Matching powers in a factorization for a sextic potential in three dimensions

(a) A particle in three dimensions has H = −∇² + V with V = r⁶/4 − r⁴/2 − 13r²/4 (ħ²/2m = 1). E₀ is its lowest energy with angular momentum ℓ = 1. Choose the factorization so as to cancel as much of V as possible. Does it give E₀ exactly?
(b) As in (a), with V = r⁶/4 − 3r⁴/2 − 5r²/4.
(c) As in (a), with V = r⁶/4 − 3r⁴ + 11r²/2.

Bounds are rounded outwards (lower ones down, upper ones up). Percentages come from the rounded numbers as printed.

(a) Writing ψ = rYf(r), with Y a spherical harmonic, makes f a radial function in 5 dimensions, with ∇²f = f″ + 4f′/r and weight r⁴.

For real W(r), integrating ‖f′ + Wf‖² by parts gives H = A†A + U, with A = d/dr + W and U = V + div W − W², where div W = W′ + 4W/r (it is enough to treat f that vanish near r = 0). As A†A ≥ 0, E₀ ≥ inf U, and a number lies under U if the difference can be written with no negative term. Take W = ar³ + br, and cancel the coefficients in U of
  r⁶: 1/4 − a² = 0, take a = 1/2
  r⁴: −2ab − 1/2 = −b − 1/2 = 0, so b = −1/2

With W = r³/2 − r/2,
  div W = 7r²/2 − 5/2 and W² = r⁶/4 − r⁴/2 + r²/4
  U = −5/2
is constant. A annihilates χ = exp(−∫W), and χ = e^(r²/4 − r⁴/8) has finite energy. So E₀ = −5/2 exactly.

For comparison: take f = φ = r² e^(−r²), so that f′/φ = 2/r − 2r. Averaging over the normalized φ², ⟨rⁿ⁺²⟩/⟨rⁿ⟩ = (n + 9)/4, so ⟨1/r²⟩ = 4/7, ⟨r²⟩ = 9/4, ⟨r⁴⟩ = 99/16 and ⟨r⁶⟩ = 1287/64. Then
  kinetic = ⟨4r² − 8 + 4/r²⟩ = 9 − 8 + 16/7 = 23/7
  potential = ⟨r⁶/4 − r⁴/2 − 13r²/4⟩ = 1287/256 − 99/32 − 117/16 = −1377/256
and E₀ ≤ 23/7 − 1377/256 = −3751/1792 < −2.09. That is too high by 8.1% of the height above the bottom of the well (5.04).

(b) Take W = ar³ + br, and cancel the coefficients in U of
  r⁶: 1/4 − a² = 0, take a = 1/2
  r⁴: −2ab − 3/2 = −b − 3/2 = 0, so b = −3/2

With W = r³/2 − 3r/2,
  div W = 7r²/2 − 15/2 and W² = r⁶/4 − 3r⁴/2 + 9r²/4
  U = −15/2
is constant. A annihilates χ = exp(−∫W), and χ = e^(3r²/4 − r⁴/8) has finite energy. So E₀ = −15/2 exactly.

For comparison: take f = φ = r⁹ e^(−3r²/2), so that f′/φ = 9/r − 3r. Averaging over the normalized φ², ⟨rⁿ⁺²⟩/⟨rⁿ⟩ = (n + 23)/6, so ⟨1/r²⟩ = 2/7, ⟨r²⟩ = 23/6, ⟨r⁴⟩ = 575/36 and ⟨r⁶⟩ = 575/8. Then
  kinetic = ⟨9r² − 54 + 81/r²⟩ = 69/2 − 54 + 162/7 = 51/14
  potential = ⟨r⁶/4 − 3r⁴/2 − 5r²/4⟩ = 575/32 − 575/24 − 115/24 = −345/32
and E₀ ≤ 51/14 − 345/32 = −1599/224 < −7.138. That is too high by 6.3% of the height above the bottom of the well (5.74).

(c) Take W = ar³ + br, and cancel the coefficients in U of
  r⁶: 1/4 − a² = 0, take a = 1/2
  r⁴: −2ab − 3 = −b − 3 = 0, so b = −3

With W = r³/2 − 3r,
  div W = 7r²/2 − 15 and W² = r⁶/4 − 3r⁴ + 9r²
  U = −15
is constant. A annihilates χ = exp(−∫W), and χ = e^(3r²/2 − r⁴/8) has finite energy. So E₀ = −15 exactly.

For comparison: take f = φ = r²¹ e^(−7r²/4), so that f′/φ = 21/r − 7r/2. Averaging over the normalized φ², ⟨rⁿ⁺²⟩/⟨rⁿ⟩ = (n + 47)/7, so ⟨1/r²⟩ = 7/45, ⟨r²⟩ = 47/7, ⟨r⁴⟩ = 47 and ⟨r⁶⟩ = 2397/7. Then
  kinetic = ⟨49r²/4 − 147 + 441/r²⟩ = 329/4 − 147 + 343/5 = 77/20
  potential = ⟨r⁶/4 − 3r⁴ + 11r²/2⟩ = 2397/28 − 141 + 517/14 = −517/28
and E₀ ≤ 77/20 − 517/28 = −1023/70 < −14.61. That is too high by 5.0% of the height above the bottom of the well (7.76).